Local energies for the Ising model in a tilted field on a tetrahedron

The bonds ⟨ij⟩ are 1–2, 1–3, 1–4, 2–3, 2–4, 3–4. With Pauli matrices, H = Σ J ZᵢZⱼ − Σ h Xᵢ − Σ b Zᵢ. Enclose the lowest eigenvalue E₀ for
  (a) J = −2; h = 2; b = 1
  (b) J = 1; h = 2; b = 1
  (c) J = −1; h = 1; b = 3

Bounds are rounded outwards (lower ones down, upper ones up). Percentages come from the rounded numbers as printed.

(a) No off-diagonal element is positive, so by Perron–Frobenius some ground state is nonnegative and has every symmetry. Up to the site permutations (1 2 3 4) and (1 2), the amplitudes (with their weights) are ψ₁ on ↑↑↑↑ (1), ψ₂ on ↓↑↑↑ (4), ψ₃ on ↓↓↑↑ (6), ψ₄ on ↓↓↓↑ (4), ψ₅ on ↓↓↓↓ (1). The weight w counts the configurations that share an amplitude. H is symmetric for the squared norm Σ wψ², and ⟨H⟩ = Σ wψ(Hψ)/Σ wψ². On the amplitudes, H acts as
  (Hψ)₁ = −16ψ₁ − 8ψ₂
  (Hψ)₂ = −2ψ₁ − 2ψ₂ − 6ψ₃
  (Hψ)₃ = −4ψ₂ + 4ψ₃ − 4ψ₄
  (Hψ)₄ = −6ψ₃ + 2ψ₄ − 2ψ₅
  (Hψ)₅ = −8ψ₄ − 8ψ₅
The row sums are −24, −10, −4, −6, −16, so E₀ ≥ −24 (Gershgorin).

For any positive ψ, the lowest level is a weighted average of the entry-by-entry ratios Hψ/ψ, as the overlap of ψ with that nonnegative ground state shows. So the least ratio is a lower bound (Barta), while ⟨H⟩ is an upper bound. ψ = (4, 1, 1, 1, 1) gives Hψ = (−72, −16, −4, −6, −16), with ratios −18, −16, −4, −6, −16. The least gives E₀ ≥ −18, and ⟨H⟩ = (−288 − 64 − 24 − 24 − 16)/(16 + 4 + 6 + 4 + 1) = −416/31 ≤ −13.4193.

ψ = (19, 3, 1, 1, 1) gives Hψ = (−328, −50, −12, −6, −16), with ratios of about −17.26, −16.67, −12, −6, −16. The least gives E₀ ≥ −328/19 ≥ −17.2632, and ⟨H⟩ = (−6232 − 600 − 72 − 24 − 16)/(361 + 36 + 6 + 4 + 1) = −868/51 ≤ −17.0196.

ψ = (62, 9, 2, 1, 1) gives Hψ = (−1064, −154, −32, −12, −16), with ratios of about −17.16, −17.11, −16, −12, −16. The least gives E₀ ≥ −532/31 ≥ −17.1613, and ⟨H⟩ = (−65968 − 5544 − 384 − 48 − 16)/(3844 + 324 + 24 + 4 + 1) ≤ −17.1455.

Hence −17.1613 ≤ E₀ ≤ −17.1455, a gap of 1.4% of the trial energy's depth below the best unsymmetrized configuration (at −16). Numerically (uncertified) E₀ ≈ −17.1483, so the lower bound has 82% of the slack.

(b) Now
  (Hψ)₁ = 2ψ₁ − 8ψ₂
  (Hψ)₂ = −2ψ₁ − 2ψ₂ − 6ψ₃
  (Hψ)₃ = −4ψ₂ − 2ψ₃ − 4ψ₄
  (Hψ)₄ = −6ψ₃ + 2ψ₄ − 2ψ₅
  (Hψ)₅ = −8ψ₄ + 10ψ₅
The row sums are −6, −10, −10, −6, 2, so E₀ ≥ −10.

ψ = (5, 6, 5, 3, 2) gives Hψ = (−38, −52, −46, −28, −4), with ratios of about −7.6, −8.67, −9.2, −9.33, −2. The least gives E₀ ≥ −28/3 ≥ −9.3334, and ⟨H⟩ = (−190 − 1248 − 1380 − 336 − 8)/(25 + 144 + 150 + 36 + 4) = −3162/359 ≤ −8.8077.

ψ = (15, 20, 18, 11, 5) gives Hψ = (−130, −178, −160, −96, −38), with ratios of about −8.67, −8.9, −8.89, −8.73, −7.6. The least gives E₀ ≥ −89/10 = −8.9, and ⟨H⟩ = (−1950 − 14240 − 17280 − 4224 − 190)/(225 + 1600 + 1944 + 484 + 25) = −6314/713 ≤ −8.8555.

ψ = (29, 39, 35, 21, 9) gives Hψ = (−254, −346, −310, −186, −78), with ratios of about −8.76, −8.87, −8.86, −8.86, −8.67. The least gives E₀ ≥ −346/39 ≥ −8.8718, and ⟨H⟩ = (−7366 − 53976 − 65100 − 15624 − 702)/(841 + 6084 + 7350 + 1764 + 81) ≤ −8.8565.

Hence −8.8718 ≤ E₀ ≤ −8.8565, a gap of 0.22% of the trial energy's depth below the best unsymmetrized configuration (at −2). Numerically E₀ ≈ −8.8566, so the lower bound has over 99% of the slack.

(c) Now
  (Hψ)₁ = −18ψ₁ − 4ψ₂
  (Hψ)₂ = −ψ₁ − 6ψ₂ − 3ψ₃
  (Hψ)₃ = −2ψ₂ + 2ψ₃ − 2ψ₄
  (Hψ)₄ = −3ψ₃ + 6ψ₄ − ψ₅
  (Hψ)₅ = −4ψ₄ + 6ψ₅
The row sums are −22, −10, −2, 2, 2, so E₀ ≥ −22.

ψ = (6, 1, 1, 1, 1) gives Hψ = (−112, −15, −2, 2, 2), with ratios of about −18.67, −15, −2, 2, 2. The least gives E₀ ≥ −56/3 ≥ −18.6667, and ⟨H⟩ = (−672 − 60 − 12 + 8 + 2)/(36 + 4 + 6 + 4 + 1) = −734/51 ≤ −14.3921.

ψ = (20, 2, 1, 1, 1) gives Hψ = (−368, −35, −4, 2, 2), with ratios −18.4, −17.5, −4, 2, 2. The least gives E₀ ≥ −92/5 = −18.4, and ⟨H⟩ = (−7360 − 280 − 24 + 8 + 2)/(400 + 16 + 6 + 4 + 1) = −7654/427 ≤ −17.9250.

ψ = (83, 7, 1, 1, 1) gives Hψ = (−1522, −128, −14, 2, 2), with ratios of about −18.34, −18.29, −14, 2, 2. The least gives E₀ ≥ −1522/83 ≥ −18.3374, and ⟨H⟩ = (−126326 − 3584 − 84 + 8 + 2)/(6889 + 196 + 6 + 4 + 1) ≤ −18.3179.

Hence −18.3374 ≤ E₀ ≤ −18.3179, a gap of 6.1% of the trial energy's depth below the best unsymmetrized configuration (at −18). Numerically E₀ ≈ −18.3324, so the upper bound has 74% of the slack.